Moment bounds for a ligand-bridged ring of ions of spin 1, 1/2 and 1/2, with a hole

The cluster has seven orbitals and nine electrons, with model parameters in eV:
- ion A: orbitals d₁ and d₂ at ε = −3.4; U = 4, J = 0.8
- ligands L, M and P: orbital p at ε = 0; no interaction
- ions B and C: orbital d₁ at ε = −1; U = 4
Each atom has Σ εᵢnᵢ + U Σ nᵢ↑nᵢ↓, plus Kanamori's (U − 5J/2)nᵢnⱼ − 2J Sᵢ·Sⱼ + J(c†ᵢ↑c†ᵢ↓cⱼ↓cⱼ↑ + h.c.) for each pair of its orbitals. The hopping −t Σσ (c†ᵢσ cⱼσ + h.c.) has t = 1.2 for A(d₁)–L(p), B(d₁)–L(p), B(d₁)–M(p), C(d₁)–M(p), C(d₁)–P(p) and A(d₁)–P(p); t = −0.3 for L(p)–M(p), M(p)–P(p) and P(p)–L(p).

E(S) is this finite model's lowest energy with total spin S, measured from −7.2 eV, the rounded minimum without hopping. Do high-degree operators on single atoms or bilinears between atoms give the better lower bound?

Bounds are rounded outwards (lower ones down, upper ones up). Gaps and percentages come from the printed numbers, and those marked ≤ are rounded up.

Writing n(s) for n electrons with spin s, the interacting atoms have these lowest energies at and near their fillings:
- A: 1(1/2) at −3.4; 2(0) at −3.6; 2(1) at −5.2; 3(1/2) at −2.2
- B and C: 0(0) at 0; 1(1/2) at −1; 2(0) at 2

Without hopping, a lowest state has 2(1) on A, 1(1/2) on L, 1(1/2) on B, 2(0) on M, 1(1/2) on C and 2(0) on P, at −5.2 − 1 − 1. With it, numerical eigenvectors give E(1/2) ≤ −4.75624, E(3/2) ≤ −4.93585 and E(5/2) ≤ −1.57350. For certified lower bounds we minimize ⟨H⟩ over symmetric moments that make ⟨X†Y⟩ positive semidefinite for X and Y in one list for the whole cluster, in a state annihilated by Σnᵢ − 9, by the total Sᶻ − S and S⁺, and by operators that lead to an impossible sector. The list always has 1, c, c† and the bilinears within each atom.

One route adds the bilinears between atoms, which gives the D, Q and G conditions. The other makes each interacting atom's density matrix positive, and adds the spin-½ parts of its cubic operators c†cc and quintic ones c†c†ccc, with adjoints, in which just one orbital, a hopping one, appears an odd number of times. For example, with A's orbitals numbered in order, the commutator of c₁↑ with that atom's energy is −3.4c₁↑ + 4n₁↓c₁↑ + 1.6n₂↑c₁↑ + 2.4n₂↓c₁↑ − 0.8S⁻₂c₁↓ + 0.8c†₁↓c₂↓c₂↑. Spin dressing adds Sᶻc↑ + S⁻c↓, with an ion's spin and another atom's hopping electron.

constraints | moments for each S | seconds | E(1/2) ≥ | E(3/2) ≥ | E(5/2) ≥ | gap/|E(3/2)|
atomic density matrices | 114, 114, 114 | 0.2 | −6.623 | −6.489 | −1.57351 | 31%
those + cubic | 158, 158, 158 | 0.3 | −5.606 | −5.0294 | −1.57351 | 1.9%
those + cubic + quintic | 190, 190, 190 | 0.3 | −5.603 | −5.0293 | −1.57351 | 1.9%
DQG | 595, 595, 595 | 2.5 | −4.7846 | −4.93588 | −1.57351 | ≤0.01%
DQG + atomic density matrices | 600, 600, 600 | 3.8 | −4.7844 | −4.93588 | −1.57351 | ≤0.01%
both routes | 642, 642, 642 | 4.6 | −4.7829 | −4.93588 | −1.57351 | ≤0.01%
both + spin dressing | 860, 860, 860 | 6.5 | −4.7798 | −4.93588 | −1.57351 | ≤0.01%

For the quartet, which hopping takes down to −4.94 eV, DQG ends within 0.03 meV, while the atomic route leaves 93.45 meV. The trial states put the doublet 179.61 meV above the quartet, and the table proves at least 156.05 meV. These are some uncertified optimal moments for S = 3/2, each rounded on its own, where a hop is Σσ (c†c + h.c.).

mean of | first row | with cubic | DQG | last row | trial state, symmetrized
electrons in A(d₁) | 1.000 | 1.098 | 1.094 | 1.094 | 1.094
electrons in A(d₂) | 1.000 | 1.000 | 1.000 | 1.000 | 1.000
electrons in L(p) | 1.675 | 1.633 | 1.625 | 1.625 | 1.625
electrons in B(d₁) | 1.000 | 1.043 | 1.042 | 1.042 | 1.042
electrons in M(p) | 1.650 | 1.550 | 1.572 | 1.572 | 1.572
spin squared on A | 1.869 | 1.739 | 1.722 | 1.722 | 1.722
spin squared on B | 0.750 | 0.594 | 0.567 | 0.567 | 0.567
hop A(d₁)–L(p) | 0.809 | 0.730 | 0.752 | 0.752 | 0.752
hop L(p)–B(d₁) | 0.901 | 0.879 | 0.884 | 0.884 | 0.884
hop L(p)–M(p) | −0.396 | −0.525 | −0.529 | −0.529 | −0.529
hop L(p)–P(p) | −0.340 | −0.439 | −0.451 | −0.451 | −0.451
spin product of A and B | 0.082 | 0.210 | 0.270 | 0.270 | 0.270

Scaling every hopping changes the comparison as follows, leaving out S = 5/2 (within 1 meV throughout).

S | factor | E(S) ≤ | with cubic | gap | DQG | gap
1/2 | 0.25 | −0.6374 | −0.870 | 36% | −0.6477 | 1.6%
1/2 | 0.5 | −1.7990 | −2.311 | 28% | −1.8214 | 1.2%
1/2 | 2 | −11.8658 | −12.747 | 7.4% | −11.8760 | 0.086%
1/2 | 4 | −28.6615 | −28.917 | 0.89% | −28.6630 | ≤0.01%
3/2 | 0.25 | −0.66939 | −0.803 | 20% | −0.66941 | ≤0.01%
3/2 | 0.5 | −1.88666 | −2.037 | 8.0% | −1.88668 | ≤0.01%
3/2 | 2 | −11.89516 | −11.9436 | 0.41% | −11.89517 | ≤0.01%
3/2 | 4 | −26.62618 | −26.6503 | 0.091% | −26.62620 | ≤0.01%